A stack of five layers of electrons and holes

Fermions with the Coulomb interaction fill parallel planes, each with density 1/(πr_s²) and a neutralizing background in that plane, with no tunnelling. In Hartree units, we bound the ground-state energy per particle, ε, for d = 10, 20 and 40.

Layer | Height z | Charge | r_s | Flavours | Principal masses
1 | 0 | −1 | 20 | 2 | 1, 2
2 | d | 1 | 20 | 2 | 1
3 | 2d | −1 | 30 | 2 | 0.5, 2.5
4 | 3d | 1 | 15 | 4 | 1, 9
5 | 4d | 1 | 15 | 2 | 0.5, 1

Bounds on ε are rounded outwards (lower ones down, upper ones up). Gaps and the trial's gain come from the printed numbers.

A layer with ν flavours has kinetic energy at least t = 1/(ν m r_s²), and its Fermi sea has the exchange energy −8/(3π√ν r_s), with m the masses' geometric mean and exchange reduced by the ellipse. From above, each layer is independently a sea, a polarized sea or a crystal (a polarized determinant of Gaussians on a triangular lattice). Let x be its share of the particles.

Layer | Share x | t | Exchange | Best state | Kinetic | Potential
1 | 9/54 | 0.000884 | −0.0298 | crystal | 0.00444 | −0.05065
2 | 9/54 | 0.00125 | −0.0300 | crystal | 0.00592 | −0.05065
3 | 4/54 | 0.000497 | −0.0192 | crystal | 0.00316 | −0.03377
4 | 16/54 | 0.000370 | −0.0263 | crystal | 0.00584 | −0.06753
5 | 16/54 | 0.00314 | −0.0397 | crystal | 0.01154 | −0.06495
So Σxt = 0.00143 and ε ≤ −0.0515.

From below (Onsager, Lieb–Narnhofer), smear each charge of layer i, and its background, over a ball of radius Rᵢ, and let zᵢⱼ be the layers' distances. By Newton's theorem that can only lower repulsion, and leaves attraction alone if Rᵢ + Rⱼ ≤ zᵢⱼ. The smeared energy is positive, once the self-energies 3x/(5R) are added. A sheet's potential is −2πn|z|, so unsmearing the backgrounds costs xᵢ⟨|zᵢⱼ + h − h′| − zᵢⱼ⟩/r_s,j² for each ordered pair of layers, h and h′ being heights in their balls. Within a layer that's 18xR/(35r_s²). For hollow shells 3/5 and 18/35 become 1/2 and 2/3.

d = 10 | 1 | 2 | 3 | 4 | 5
R | 5 | 5 | 3.6 | 6.4 | 13.7
R/r_s | 0.25 | 0.25 | 0.12 | 0.43 | 0.91
self-energy | 0.02000 | 0.02000 | 0.01235 | 0.02778 | 0.01298
own background | 0.00107 | 0.00107 | 0.00015 | 0.00433 | 0.00928
Opposite charges about touch for 1–2 (5 + 5 ≤ 10) and 3–4 (3.6 + 6.4 ≤ 10). The overlap 4–5 (6.4 + 13.7 > 10) costs 0.00087. So ε ≥ 0.00143 − 0.09311 − 0.01590 − 0.00087, which certifies −0.1085.

d = 20 | 1 | 2 | 3 | 4 | 5
R | 10 | 10 | 8.3 | 11.7 | 15.9
R/r_s | 0.50 | 0.50 | 0.28 | 0.78 | 1.1
self-energy | 0.01000 | 0.01000 | 0.00535 | 0.01519 | 0.01118
own background | 0.00214 | 0.00214 | 0.00035 | 0.00792 | 0.01077
Opposite charges about touch for 1–2 (10 + 10 ≤ 20) and 3–4 (8.3 + 11.7 ≤ 20). The overlap 4–5 (11.7 + 15.9 > 20) costs 0.00006. So ε ≥ 0.00143 − 0.05172 − 0.02332 − 0.00006, which certifies −0.0737.

d = 40 | 1 | 2 | 3 | 4 | 5
R | 21.1 | 18.9 | 21.1 | 16.2 | 16.2
R/r_s | 1.1 | 0.95 | 0.70 | 1.1 | 1.1
self-energy | 0.00474 | 0.00529 | 0.00211 | 0.01097 | 0.01097
own background | 0.00452 | 0.00405 | 0.00089 | 0.01097 | 0.01097
Opposite charges about touch for 1–2 (21.1 + 18.9 ≤ 40) and 2–3 (18.9 + 21.1 ≤ 40). No two layers' balls overlap. So ε ≥ 0.00143 − 0.03408 − 0.03140, which certifies −0.0641.

ε ≥ | d = 10 | d = 20 | d = 40
equal shells | −0.1104 (R = 5) | −0.0723 (R = 10) | −0.0674 (R = 14.5)
unequal shells | −0.0983 | −0.0714 | −0.0664
unequal balls | −0.1085 | −0.0737 | −0.0641
best gap/0.0529, the trial's gain over Σxt | 88% | 38% | 24%